Bound states of a waveguide junction with four leads

↑ · ↑ ·
A B C →
· ↓ · ·

A to C are unit squares. Each arrow continues its row or column to infinity. With hard walls, bound the eigenvalues λₙ of −∇² below the continuum.

Bounds are rounded outwards (lower ones down, upper ones up). Gaps and binding energies come from the printed numbers.

The leads are 1 wide, so the continuum's edge is π² = 9.869604. Cutting off the leads and separating these pieces, with Neumann conditions on all sides that aren't entirely wall, can only lower any level that lies below the edge:

piece | size | hard on | levels/π²
A | 1×1 | left, bottom | (1/2)² + (1/2)² = 1/2; too high: (1/2)² + (3/2)² = 5/2
B | 1×1 | top | 0 + (1/2)² = 1/4; too high: 1 + (1/2)² = 5/4
C | 1×1 | bottom | 0 + (1/2)² = 1/4; too high: 1 + (1/2)² = 5/4

With three values below 1, at most three levels lie there. Hard walls around ABC give 10/9, too high to show binding.

Cut each lead off. A hard wall at the cut raises the levels. A Robin wall with the coefficient κ = √(t − ε), where t is that lead's threshold, can only lower any level that lies below the energy ε. With ε at the edge, finite elements (Lehmann–Goerisch from below, Ritz from above) bracket the count:

lead kept, in widths | Robin levels ≥ | hard levels ≤ | count | time
0 | 3.849, 6.403, 10.11 | 10.97 | 0 to 2 | 0.2 s
1/2 | 6.762, 8.276, 10.21 | 7.599, 9.776, 12.91 | 2 | 0.5 s
3/2 | 7.101, 8.685, 10.02 | 7.132, 8.829, 10.82 | 2 | 0.3 s

Putting ε at each level gives the lower bounds below, and trial tails that decay at the rate κ give the upper ones. Binding is the edge minus the upper bound.

n | κ | lower | upper | binding/edge | gap/binding
1 | 1.658 | 7.11647 | 7.11672 | 27.9% | 0.0091%
2 | 1.057 | 8.75003 | 8.75030 | 11.3% | 0.024%

So exactly two levels lie below the edge. The maps give the trial probabilities in percent (uncertified), with the sign of ψ, or ± where both signs matter.

n = 1, with 19% in the leads:
 9 40 32

n = 2, with 37% in the leads:
−20 −15 +28